Lower bounds from smaller clusters, for charges (−3, −2, +3, +2) of masses (3, 2, 1.5, 1) in a plane

Four point charges move in a continuous plane, with H = Σ pᵢ²/2mᵢ + Σᵢ<ⱼ qᵢqⱼ/rᵢⱼ and ħ = 1. Particles 1 to 4 have charges −3, −2, +3, +2 and masses 3, 2, 1.5, 1. E is the bottom of the spectrum, at zero total momentum. Labels such as 13 name groups of particles. Bound E by splitting H.

Bounds are rounded outwards (lower ones down, upper ones up). Gaps, and percentages of them, come from the printed numbers.

If H is split into pieces, E is at least the sum of their ground energies. An attraction −g/r with kinetic energy νk²/2, where the momentum k is conjugate to the separation, has the ground energy −2g²/ν. An isolated pair has ν = 1/mᵢ + 1/mⱼ:
attracting pairs | g | ν | energy alone
13 | 9 | 1 | −162
14 | 6 | 4/3 | −54
23 | 6 | 7/6 | −432/7
24 | 4 | 1.5 | −64/3

Drop the repulsions (12, 34) and divide each particle's kinetic energy equally among its attractions. Rounded down, the pairs get ν₁₃ = 0.5; ν₁₄ = 2/3; ν₂₃ = 7/12; ν₂₄ = 0.75, so E ≥ −2[81/0.5 + 36/(2/3) + 36/(7/12) + 16/0.75] ≥ −598.10. Better, particle 1 gives all to 13; 2 gives all to 23; 3 gives 0.85 to 13 and 0.15 to 23; 4 gives 0.6 to 14 and 0.4 to 24. Then ν₁₃ = 0.9; ν₁₄ = ν₂₃ = 0.6; ν₂₄ = 0.4, and E ≥ −2[81/0.9 + 2 × 36/0.6 + 16/0.4] = −500.00.

At zero total momentum p₁ can be eliminated, and any combination Σcₙpₙ with cⱼ − cᵢ = 1 (and c₁ = 0) is conjugate to the separation of i and j. A semidefinite program picks
k₁₃ = 0.491p₂ + p₃ + 0.307p₄, ν₁₃ = 0.917
k₁₄ = 0.263p₂ + 0.125p₃ + p₄, ν₁₄ = 0.958
k₂₃ = −0.724p₂ + 0.276p₃ − 0.184p₄, ν₂₃ = 0.83
k₂₄ = −0.395p₂ − 0.062p₃ + 0.605p₄, ν₂₄ = 0.705
To three decimals, Σνk² is 0.832p₂² + 0.998p₃² + 1.331p₄² + 0.666p₂·p₃ + 0.665p₂·p₄ + 0.665p₃·p₄, and twice the kinetic energy is 0.833p₂² + p₃² + 1.333p₄² + 0.667p₂·p₃ + 0.667p₂·p₄ + 0.667p₃·p₄. Unrounded, the latter minus the former is positive semidefinite. So E ≥ −2[81/0.917 + 36/0.958 + 36/0.83 + 16/0.705] ≥ −383.96.

A triple can also keep part of a repulsion. Each takes a positive part of the kinetic form, which fixes its three ν (rounded here, with their shares of the isolated values; the rest of each is spent in triples that lack that pair). Its energy is at least inf (hφ)/φ for its Hamiltonian h and any φ > 0 (Barta). Here log φ is a polynomial of 255 terms in compactified distances, and Bernstein expansions verify the infimum. With optimized shares:
134: potential −3.69/r₁₃ − 5.28/r₁₄ + 5.16/r₃₄, with ν₁₃ = 0.3962 (40%), ν₁₄ = 0.8363 (63%), ν₃₄ = 0.5066 (30%). Its pair 13 alone would have −68.73, and the triple is above −72.959.
234: potential −0.66/r₂₃ − 2.28/r₂₄ + 0.84/r₃₄, with ν₂₃ = 0.1922 (16%), ν₂₄ = 0.6621 (44%), ν₃₄ = 0.1591 (9.5%). Its pair 24 alone would have −15.70, and the triple is above −16.060.
123: potential −5.31/r₁₃ − 5.34/r₂₃ + 5.46/r₁₂, with ν₁₃ = 0.6022 (60%), ν₂₃ = 0.8532 (73%), ν₁₂ = 0.2677 (32%). Its pair 13 alone would have −93.64, and the triple is above −97.927.
124: potential −0.72/r₁₄ − 1.72/r₂₄ + 0.54/r₁₂, with ν₁₄ = 0.3047 (23%), ν₂₄ = 0.5342 (36%), ν₁₂ = 0.0532 (6.4%). Its pair 24 alone would have −11.08, and the triple is above −14.042, by a smaller φ of 71 terms.
So E ≥ −72.959 − 16.060 − 97.927 − 14.042 ≥ −200.99.

From above, 200 correlated Gaussians give E ≤ −185.76, in ball arithmetic. Relative to that energy:
pieces | E ≥ | gap | seconds
pairs, equal shares | −598.10 | 222% | –
pairs, tuned shares | −500.00 | 169% | –
pairs, mixed momenta | −383.96 | 107% | 0.04
triples | −200.99 | 8.2% | 240
Thus −200.99 ≤ E ≤ −185.76, from the row for triples. Triples close 92% of the gap that pairs leave.

The rest is uncertified. The triples' own trial energies add up to −197.64, so up to about 22% of their gap comes from bounding them, and the rest from the splitting. With the repulsions dropped, the best triples would give about −369. In the Gaussian state the repulsion is 41.5 (12) and 38.7 (34), or 40% of the pairs' gap of 198.20. Each triple's mean in that state exceeds its bound. The last column is the loss, relative to |E|, of the best splitting without that triple and its copies.
triple | mean | excess, over all copies | loss without it
134 | −67.143 | 5.816 | 21%
234 | −13.605 | 2.455 | 0.73%
123 | −93.688 | 4.239 | 32%
124 | −11.328 | 2.714 | under 0.5%

The relaxations' optimal ⟨1/r⟩, beside the Gaussian state's:
pairs | coupling | pairs' optimum | triples' optimum | Gaussians
12 | +6 | dropped | 8.0 | 6.91
13 | −9 | 39.3 | 32 | 34.5
14 | −6 | 25.1 | 12 | 7.78
23 | −6 | 28.9 | 13 | 8.62
24 | −4 | 22.7 | 13 | 10.6
34 | +6 | dropped | 7.1 | 6.45